Partition function of an Ising spin glass on a preferential-attachment graph

Spins σ = ±1 on sites a to m have H = −ΣJσσ′ over 22 bonds.
J = 1: ac, am, be, df, gl, ik, jl
J = −1: ae, bc, bf, cg, cj, gk, hj, km
J = 3: bh, ci, dh, gi
J = −3: ad, bd, eg
Bound ln Z at kT = 2.

Bounds are rounded outwards (lower ones down, upper ones up), and the gaps between them come from the printed numbers.

As a trial state, keep only the tree ad, ae, am, bc, ci, df, dh, eg, gi, hj, jl, km. Correlations multiply along it, with t₁ = tanh(1/2) = 0.4621 and t₃ = tanh(3/2) = 0.9051, so the other bonds' J⟨σσ⟩ are: ac via egi, t₁t₃³; bd via cigea, −3t₁²t₃⁴; be via cig, t₁t₃³; bf via cigead, −t₁³t₃⁴; bh via cigead, 3t₁²t₃⁵; cg via i, −t₃²; cj via igeadh, −t₁²t₃⁵; gk via eam, t₁³t₃; gl via eadhj, t₁³t₃³; ik via geam, −t₁³t₃². Gibbs–Bogoliubov adds (−t₃² + t₁³t₃ + 2t₁t₃³ − t₁³t₃² + t₁³t₃³ − 3t₁²t₃⁴ − t₁³t₃⁴ + 2t₁²t₃⁵)/T to 13 ln 2 + 5 ln cosh(3/2) + 7 ln cosh(1/2), so ln Z ≥ 13.984. Retuning the tree's correlations gives 14.055, with bc moving most, to −0.65.

If a random tree contains each bond with probability ρ, then H is the mean of tree models with couplings J/ρ, and convexity bounds ln Z from above. With the two trees
ae, bc, bd, be, bh, cg, df, gi, gl, hj, ik, km
ac, ad, am, bd, bf, ci, cj, dh, eg, gi, gk, jl
equally likely, ln Z ≤ 13 ln 2 + (15/2) ln cosh(1) + (5/2) ln cosh(3) + 2 ln cosh(3/2) ≤ 19.749. Weighting all spanning trees by Π|J| makes ρ = |J| times the effective resistance: it runs from about 0.27 on cg to about 0.76 on eg. The unrounded values give 19.780.

Any n sites can hold Σρ ≤ n − 1, and within that limit the best ρ evens out |J|/ρ. Taking the densest part each time, and then contracting it, gives bd, bh, dh, with Σ|J| = 9 for two tree bonds; then cg, ci, gi, with Σ|J| = 7 for two tree bonds; then ac, ad, ae, bc, be, eg, with Σ|J| = 10 for three tree bonds; then the rest, with Σ|J| = 10 for five tree bonds. So ln Z ≤ 13 ln 2 + 2 ln cosh(9/4) + 2 ln cosh(7/4) + 3 ln cosh(5/3) + 5 ln cosh(1) ≤ 19.515, whatever the signs.

Splitting Z by the relative signs of some spins merges them into one, which feels the sum of their fields. Each line bounds one branch's ln Z with its own best ρ, after any constant ΣJσσ′/T among the merged spins.
b = d: field −3a − c + e + 6h; −3/2 + 12 ln 2 + ln cosh(3) + 2 ln cosh(7/4) + 3 ln cosh(5/3) + 4 ln cosh(1) ≤ 16.0612
b = −d: field 3a − c + e − 2f; 3/2 + 12 ln 2 + 2 ln cosh(7/4) + 3 ln cosh(5/3) + 3 ln cosh(1) + 2 ln cosh(3/4) + ln cosh(1/2) ≤ 16.9547
b = d = a: field 6h + m; −3 + 11 ln 2 + ln cosh(3) + 2 ln cosh(7/4) + ln cosh(3/2) + ln cosh(1) + 4 ln cosh(3/4) ≤ 11.4295
b = d = −a: field −2c + 2e + 6h − m; 11 ln 2 + ln cosh(3) + 4 ln cosh(7/4) + 4 ln cosh(1) ≤ 16.0155
b = −d = a: field −2f + m; 3 + 11 ln 2 + 2 ln cosh(7/4) + ln cosh(3/2) + 2 ln cosh(1) + 2 ln cosh(3/4) + 3 ln cosh(1/2) ≤ 15.3978
b = −d = −a: field −2c + 2e − 2f − m; 11 ln 2 + 4 ln cosh(7/4) + 3 ln cosh(1) + 2 ln cosh(3/4) + ln cosh(1/2) ≤ 13.9091
The table sums Z over these branches and those of further splits, giving each its own retuned tree for the lower bound. The spins are picked greedily for the upper bound, in an untimed search. Gaps are relative to ln Z − 13 ln 2, which by enumeration is 5.678.
spins merged | ln Z ≥ | ln Z ≤ | gap | time
bd | 14.489 | 17.298 | 49% | 0.1 s
bda | 14.534 | 16.529 | 35% | 0.2 s
bdag | 14.557 | 16.237 | 30% | 0.4 s
bdagi | 14.624 | 15.093 | 8.3% | 0.4 s
bdagij | 14.684 | 14.716 | 0.56% | 0.5 s
bdagijk | 14.688 | 14.689 | 0.018% | 0.2 s

Of four rings of 3 bonds, bdh, cgi and gik are frustrated; of nine rings of 4 bonds, acbd, acge, adbe, bcge, bcjh and bfdh are frustrated. Enumeration gives the levels −22 (×4), −20 (×30), −18 (×80), −16 (×118), … and ln Z = 14.689. Bethe's choice ρ = 1 gives 16.801, which the bounds already show to be too high. At other temperatures, without branching, ln Z is bounded as follows.
T | tree ≥ | exact | reweighted ≤
8 | 9.42 | 9.54 | 9.91
4 | 10.48 | 10.84 | 12.30
1 | 23.92 | 24.29 | 36.79
1/2 | 45.45 | 45.52 | 72.70